Order of two Bloch levels at k = (1/2, 1/2, 0) in a base-centred orthorhombic lattice with space group C222

A particle in the infinite continuum has H = −∇² + V, with

V = −0.3 C₁ + 0.2 C₂ − 0.2 C₃
C₁ = cos z
C₂ = cos x cos y cos z
C₃ = sin x sin y sin 2z

The coordinates are the phases bᵢ·r of the conventional cell's reciprocal basis, so ∇² = ∂x² + 1.5∂y² + 0.5∂z², with energies in units of ħ²b₁²/2m. Reciprocal vectors G = (h, j, l) have integer entries with h + j even, and |G|² = h² + 1.5j² + 0.5l².

At Bloch vector k = (1/2, 1/2, 0), sector A is odd under (x, y, z) → (−x, −y, z). Sector B is even under (−x, −y, z). Bound their lowest levels, E_A and E_B, and Δ = E_B − E_A.

Bounds are rounded outwards (lower ones down, upper ones up), and each term in a sum's upper bound is rounded up. Percentages, and bounds on Δ for this V, come from the printed numbers.

Term by term V ≥ −(0.3×1 + 0.2×1 + 0.2×1) = −0.7, and subdividing the cell proves V ≥ v = −0.501.

Sector A has symmetrized waves of kinetic energy 0.625, 1.125, 1.125, …, of which nine are needed.

function | kinetic energy t | mean square
f₁ = sin(x/2 + y/2) | 0.625 | 1/2
f₂ = sin(x/2 + y/2) cos z | 1.125 | 1/4
f₃ = sin(x/2 + y/2) sin 2z | 2.625 | 1/4
f₄ = sin(3x/2 − y/2) cos z | 3.125 | 1/4
f₅ = sin(x/2 − 3y/2) cos z | 4.125 | 1/4
f₆ = sin(3x/2 − y/2) sin 2z | 4.625 | 1/4
f₇ = sin(x/2 − 3y/2) sin 2z | 5.625 | 1/4
f₈ = sin(3x/2 + 3y/2) cos z | 6.125 | 1/4
f₉ = sin(3x/2 + 3y/2) sin 2z | 7.625 | 1/4

C₁f₁ = f₂
C₂f₁ = −(1/4) f₂ + (1/4) f₄ − (1/4) f₅ + (1/4) f₈
C₃f₁ = (1/4) f₃ + (1/4) f₆ − (1/4) f₇ − (1/4) f₉
Vf₁ = −0.35 f₂ − 0.05 f₃ + 0.05 f₄ − 0.05 f₅ − 0.05 f₆ + 0.05 f₇ + 0.05 f₈ + 0.05 f₉

So f₁ has energy θ = 0.625, and squared couplings (after normalization) w₂ = 0.35²/2 = 0.06125, w₃ = 0.05²/2 = 0.00125, w₄ = 0.05²/2 = 0.00125, w₅ = 0.05²/2 = 0.00125, w₆ = 0.05²/2 = 0.00125, w₇ = 0.05²/2 = 0.00125, w₈ = 0.05²/2 = 0.00125 and w₉ = 0.05²/2 = 0.00125. W = V − v is nonnegative with mean 0.501 in f₁, so Cauchy–Schwarz gives W ≥ |Wf₁⟩⟨Wf₁|/⟨f₁, Wf₁⟩ (Aronszajn). This rank-one term lifts the lowest level of −∇² + v from 0.124 to at least E, for any E between that and the next level, 0.624, at which Σ w/(t + v − E) ≤ 0.501²/(E − 0.124) − 0.501. At E = 0.42 the left side is 0.06125/0.204 + 0.00125/1.704 + 0.00125/2.204 + 0.00125/3.204 + 0.00125/3.704 + 0.00125/4.704 + 0.00125/5.204 + 0.00125/6.704 ≤ 0.301 + 0.001 + 0.001 + 0.001 + 0.001 + 0.001 + 0.001 + 0.001 = 0.308 and the right is at least 0.346, so E_A ≥ 0.42. V averages 0 in f₂, so f₁ + u f₂ has energy (0.625 − 0.35 u + 0.5625 u²)/(1 + 0.5 u²), and u = 0.58 gives E_A ≤ 0.53.

Sector B starts at t = 0.625, 1.125, 1.125, …, of which nine are needed.

function | t | mean square
g₁ = cos(x/2 + y/2) | 0.625 | 1/2
g₂ = cos(x/2 + y/2) cos z | 1.125 | 1/4
g₃ = cos(x/2 + y/2) sin 2z | 2.625 | 1/4
g₄ = cos(3x/2 − y/2) cos z | 3.125 | 1/4
g₅ = cos(x/2 − 3y/2) cos z | 4.125 | 1/4
g₆ = cos(3x/2 − y/2) sin 2z | 4.625 | 1/4
g₇ = cos(x/2 − 3y/2) sin 2z | 5.625 | 1/4
g₈ = cos(3x/2 + 3y/2) cos z | 6.125 | 1/4
g₉ = cos(3x/2 + 3y/2) sin 2z | 7.625 | 1/4

C₁g₁ = g₂
C₂g₁ = (1/4) g₂ + (1/4) g₄ + (1/4) g₅ + (1/4) g₈
C₃g₁ = −(1/4) g₃ + (1/4) g₆ + (1/4) g₇ − (1/4) g₉
Vg₁ = −0.25 g₂ + 0.05 g₃ + 0.05 g₄ + 0.05 g₅ − 0.05 g₆ − 0.05 g₇ + 0.05 g₈ + 0.05 g₉

Here θ = 0.625, and w₂ = 0.25²/2 = 0.03125, w₃ = 0.05²/2 = 0.00125, w₄ = 0.05²/2 = 0.00125, w₅ = 0.05²/2 = 0.00125, w₆ = 0.05²/2 = 0.00125, w₇ = 0.05²/2 = 0.00125, w₈ = 0.05²/2 = 0.00125 and w₉ = 0.05²/2 = 0.00125. Now W has mean 0.501, and E = 0.47 lies between 0.124 and 0.624. The sum is 0.03125/0.154 + 0.00125/1.654 + 0.00125/2.154 + 0.00125/3.154 + 0.00125/3.654 + 0.00125/4.654 + 0.00125/5.154 + 0.00125/6.654 ≤ 0.203 + 0.001 + 0.001 + 0.001 + 0.001 + 0.001 + 0.001 + 0.001 = 0.210, against 0.501²/0.346 − 0.501 ≥ 0.224, so E_B ≥ 0.47. V averages 0 in g₂, so g₁ + u g₂ has energy (0.625 − 0.25 u + 0.5625 u²)/(1 + 0.5 u²), and u = 0.45 gives E_B ≤ 0.57.

So far −0.06 ≤ Δ ≤ 0.15, which leaves the order open. Now let P project on a sector's n functions of least kinetic energy, listed above or not. Ritz's upper bound ignores the rest. Schur's lower bound keeps the couplings to them, but lowers V to −0.501 among them. Aronszajn's lowers W = V + 0.501 ≥ 0 to WP(PWP)⁻¹PW, and also bounds the second level, which Temple's inequality needs.

sector | n | Ritz (upper) | Schur | Aronszajn | Temple | (upper − best lower)/splitting | time
A | 1 | 0.63 | 0.37 | 0.43 | no bound | 425% | 4 ms
A | 3 | 0.5231 | 0.5172 | 0.5175 | 0.4993 | 12% | 4 ms
A | 8 | 0.5198 | 0.5181 | 0.5181 | 0.5080 | 3.6% | 5 ms
A | 18 | 0.51875 | 0.51826 | 0.51827 | 0.51390 | 1.0% | 6 ms
A | 41 | 0.51829774 | 0.51829716 | 0.51829717 | 0.51828662 | 0.0012% | 10 ms
B | 1 | 0.63 | 0.44 | 0.47 | no bound | 340% | 4 ms
B | 3 | 0.5688 | 0.5647 | 0.5648 | 0.5490 | 8.5% | 5 ms
B | 8 | 0.5668 | 0.5652 | 0.5652 | 0.5544 | 3.4% | 5 ms
B | 18 | 0.56577 | 0.56531 | 0.56532 | 0.56095 | 0.96% | 6 ms
B | 41 | 0.56534986 | 0.56534942 | 0.56534942 | 0.56534066 | 0.00094% | 10 ms

Hence 0.04705168 ≤ Δ ≤ 0.04705269, and A is lower. Among all the levels at this k (uncertified), E_A is band 1 and E_B is band 2.

First-order perturbation theory gives Δ = 0, missing the splitting. Second order gives 0.625 − 0.06125/0.5 − 0.00125/2 − 0.00125/2.5 − 0.00125/3.5 − 0.00125/4 − 0.00125/5 − 0.00125/5.5 − 0.00125/7 ≈ 0.5000 for A, which is provably too low, by about 39% of |Δ|. For B it gives 0.625 − 0.03125/0.5 − 0.00125/2 − 0.00125/2.5 − 0.00125/3.5 − 0.00125/4 − 0.00125/5 − 0.00125/5.5 − 0.00125/7 ≈ 0.5600, which is provably too low, by about 11% of |Δ|.

With λV in place of V, the two unrounded second-order sums predict Δ ≈ 0.06 λ².

λ | predicted | certified Δ
−1 | 0.0600 | [0.0470, 0.0471]
0.25 | 0.00375 | [0.00367, 0.00368]
0.5 | 0.0150 | [0.0139, 0.0140]
1 | 0.0600 | [0.0470, 0.0471]
2 | 0.240 | [0.129, 0.130]
4 | 0.960 | [0.297, 0.298]